Is there a gap in a four-state chain with the moves 10 ↔ 20 and 23 ↔ 31?

Each site of an infinite chain has the states |0⟩, |1⟩, |2⟩, |3⟩, and H = Σhᵢ, where hᵢ acts on 2 consecutive sites as P₁ + P₂ + 2P₃, with orthogonal projectors on
P₁: 2|10⟩ − 3|20⟩
P₂: |23⟩ − 2|31⟩
P₃: |22⟩
Bound Δ, the infimum of the positive spectrum over all finite defects and domain walls between zero-energy states.

All bounds are rounded outwards (lower ones down, upper ones up). The percentage width comes from the printed bounds.

The moves conserve the counts N(1) + N(2) and N(3). Up to period 3, the repeating patterns on which no term acts are 0, 1, 3, 03, 12, 003, 013, 033, 112 and 132.

Upper bounds. H maps a finite defect in such patterns only to other shapes and positions of it, and any positive level among these is at least Δ. A search of thousands of defects for low levels gave these examples:
- …000 221 000… and …000 222 000… form a closed class, which stays in place. On it 13H = [[30,−6], [−6,61]]. Here the lowest level is (91 − √1105)/26 ≤ 2.222.
- …111 000… and …111 2 000… form a closed class, which stays in place. On it 13H = [[4,−6], [−6,9]]. Here there is 1 zero mode, and the next level is 1.
- …000 21 000… and …000 22 000… form a closed class, which stays in place. On it 13H = [[4,−6], [−6,35]]. Here the lowest level is (39 − √1105)/26 ≤ 0.221480.

On 3 sites, h₁+h₂ splits the strings on which it acts into connected classes:
010 020 (and 10 more with this spectrum): [[4,−6], [−6,9]]/13, eigenvalues 0, 1
022 (and 3 more with this spectrum): 2
210 220: [[4,−6], [−6,35]]/13, characteristic polynomial 13x² − 39x + 8, eigenvalues (39 − √1105)/26, (39 + √1105)/26
222: 4
223 231 311: [[11,−2,0], [−2,5,−2], [0,−2,4]]/5, characteristic polynomial 25x³ − 100x² + 111x − 32, eigenvalues 0.451, 1.22, 2.33
230 310 320: [[13,−26,0], [−26,72,−30], [0,−30,45]]/65, characteristic polynomial x(65x² − 130x + 49), eigenvalues 0, (65 − 4√65)/65, (65 + 4√65)/65

A short certificate, checked exactly, is M = 0.54{h₁,h₂} + 0.46{h₂,h₃} + {h₁,h₃} + ΣᵢΣ_P aᵢ(P) g(P) Pᵢ ≥ 0, where h = Σg(P) P:
projector | g | a₁, a₂, a₃ | g − Σa
P₁ | 1 | 0.01, 0.4, 0.4 | 0.19
P₂ | 1 | 0.2, 0.4, 0.21 | 0.19
P₃ | 2 | 1.02, 0.78, 0.01 | 0.19
The anticommutators have total weight 1 at each distance up to 2, as in H², and farther terms commute and have products ≥ 0. So the translates of M add up to at most H² − 0.19H, and Δ ≥ 0.19.

Lower bounds. Let εₘ be the least nonzero level of m consecutive terms with open ends. Terms more than 1 apart commute, so their products are ≥ 0, and ‖h‖ ≤ 2. Squaring the block and adding its translates, as Knabe did, then gives Δ ≥ (mεₘ − 2)/(m − 1), which no length below makes positive. More flexibly, a semidefinite program makes Σᵢⱼhᵢhⱼ/(m − |i − j|) − γΣhᵢ/m + Y⊗1 − 1⊗Y ≥ 0 on the block, where Y acts on the excited states of m − 1 terms, within each class of strings that they connect. Over all translates Y cancels and only distant products are missing, so H² ≥ γH and Δ ≥ γ.
m | largest matrix | εₘ ≥ | in the class of | unknowns in Y | γ | seconds
2 | 3 | 0.2214 | 210 | 3 | none | 0.03
3 | 5 | 0.2214 | 0210 | 28 | 0.221479 | 0.3
4 | 7 | 0.2214 | 00210 | – | not run | 0.1
5 | 10 | 0.2214 | 000210 | – | not run | 0.3

What mattered at m = 3. Each version of that inequality is limited by a worst block state (uncertified), whose products at distance 0, 1, … add up to about the best γ, in units of its energy. With Y = 0 it has 21, 52, 27% of its energy on successive terms (averaged over degenerate states), whereas Y forces equal shares.
version | % of its energy in the leading parts of h | products by distance | γ
Y = 0 | P₁: 64, P₃: 36 | 1.364, −1.698, ≈0 | none
no products beyond distance 1 | P₁: 70, P₃: 30 | 1.305, −1.083 | 0.221479
full | P₁: 70, P₃: 30 | 1.305, −1.083, ≈0 | 0.221479

So 0.221479 ≤ Δ ≤ 0.221480, a width of under 0.001% of the upper bound.